A random-field ferromagnet on the kagome lattice, repeating every 12 sites

The infinite kagome lattice consists of the integer points (x, y) with x and y not both even, with metric R² = x² + xy + y². Spins σ = ±1 have H = −Σ J σσ′ − Σ η σ, with bonds on the pairs at R² = 1. The couplings have periods (4,0) and (0,4). A cell's sites are a (1,0), b (3,0), c (0,1), d (1,1), e (2,1), f (3,1), g (1,2), h (3,2), i (0,3), j (1,3), k (2,3), l (3,3). Two letters name a bond, which may cross into the next cell. Unless listed, J = 1 and η = 0.

Sample 1: η = 3 on d; η = −4 on g, i; η = 4 on c.
Sample 2: η = −3 on b, d, i; η = −4 on f; η = 4 on c, h.
Sample 3: η = −1 on g; η = 1 on k; η = 2 on l; η = −3 on a, i, j; η = 3 on c, e; η = −4 on d, f.
Sample 4: η = 1 on d, g; η = 2 on h, l; η = 3 on c; η = −4 on i; η = 4 on k.

Bound each sample's ground-state energy per cell, E₀, over all configurations of the infinite lattice.

Per cell, E = −S + 2W, where S is the sum of the strengths |J| and |η|, and W is that sum over the broken (positive) terms. A path of bonds between opposite fields, written [a…b], must break a bond or an end's field. If such paths are weighted so that those through each term add to at most its strength, their total weight is at most W. Those tried here repeat no letter and have at most 6 terms.

Sample 1 has S = 39. Its shortest candidate has 3 terms ([dg]), and the best weights give W ≥ 1. Breaking dg in every cell would pay for it, but gives [deg] no break. Allowing up to 4, 5, 6 terms (4, 17, 58 candidates) gives 2, 5, 6.
The certificate puts weight 1 on [dg], [deg], [chli], [cfbi], [dajg], [cakji]. So E₀ ≥ −39 + 2·6 = −27.
Setting σ = +1 only on a, c, d breaks aj, ak, cf, ch, de, dg, so W = 6 and E₀ = −27. The shortest paths proved 17% of W. A ground state can break terms with spare strength only at zero density, and here these are be, bl, cd, ef, fh, gi, hk, kl, c, g, i.

Sample 2 has S = 45. Its shortest candidates have 3 terms ([cd], [cf], [fh]), and the best weights give W ≥ 3. Breaking cd, cf, fh in every cell would pay for these, but gives [blh] no break. Allowing up to 4, 5 terms (11, 34 candidates) gives 5, 6.
The certificate puts weight 1 on [cd], [cf], [fh], [blh], [cad], [hkji]. So E₀ ≥ −45 + 2·6 = −33.
Setting σ = +1 only on c, h breaks ac, cd, cf, fh, hk, hl, so W = 6 and E₀ = −33. The shortest paths proved 50% of W. Strength is spare on aj, ak, be, bf, bi, ch, de, dg, ef, eg, gi, gj, il, kl, b, c, d, f, h, i.

Sample 3 has S = 51. Its shortest candidates have 3 terms ([ac], [ak], [cd], [cf], [de], [ef], [eg], [il], [jk]), and the best weights give W ≥ 8. Breaking ac, cd, cf, de, ef, eg, il, k in every cell (a single letter is a field) would pay for these, but gives [akl] no break. Allowing up to 4 terms (35 candidates) gives 9.
The certificate puts weight 1 on [ac], [ak], [cd], [cf], [de], [ef], [eg], [il], [fhl]. So E₀ ≥ −51 + 2·9 = −33.
Setting σ = −1 on the whole cell breaks c, e, k, l, so W = 9 and E₀ = −33. The shortest paths proved 89% of W. Strength is spare on ad, aj, be, bf, bi, bl, ch, dg, gi, gj, hk, ij, jk, kl, a, d, f, i, j.

Sample 4 has S = 41. Its shortest candidates have 3 terms ([gi], [il]), and the best weights give W ≥ 2. Breaking gi, il in every cell would pay for these, but gives [gji] no break. Allowing up to 4 terms (8 candidates) gives 4.
The certificate puts weight 1 on [gi], [il], [ijk], [ibl]. So E₀ ≥ −41 + 2·4 = −33.
Setting σ = +1 on the whole cell breaks i, so W = 4 and E₀ = −33. The shortest paths proved 50% of W. Strength is spare on ac, ad, aj, ak, be, bf, cd, cf, ch, de, dg, ef, eg, fh, gj, hk, hl, kl, c, d, h, k.

All this took 0.09 s.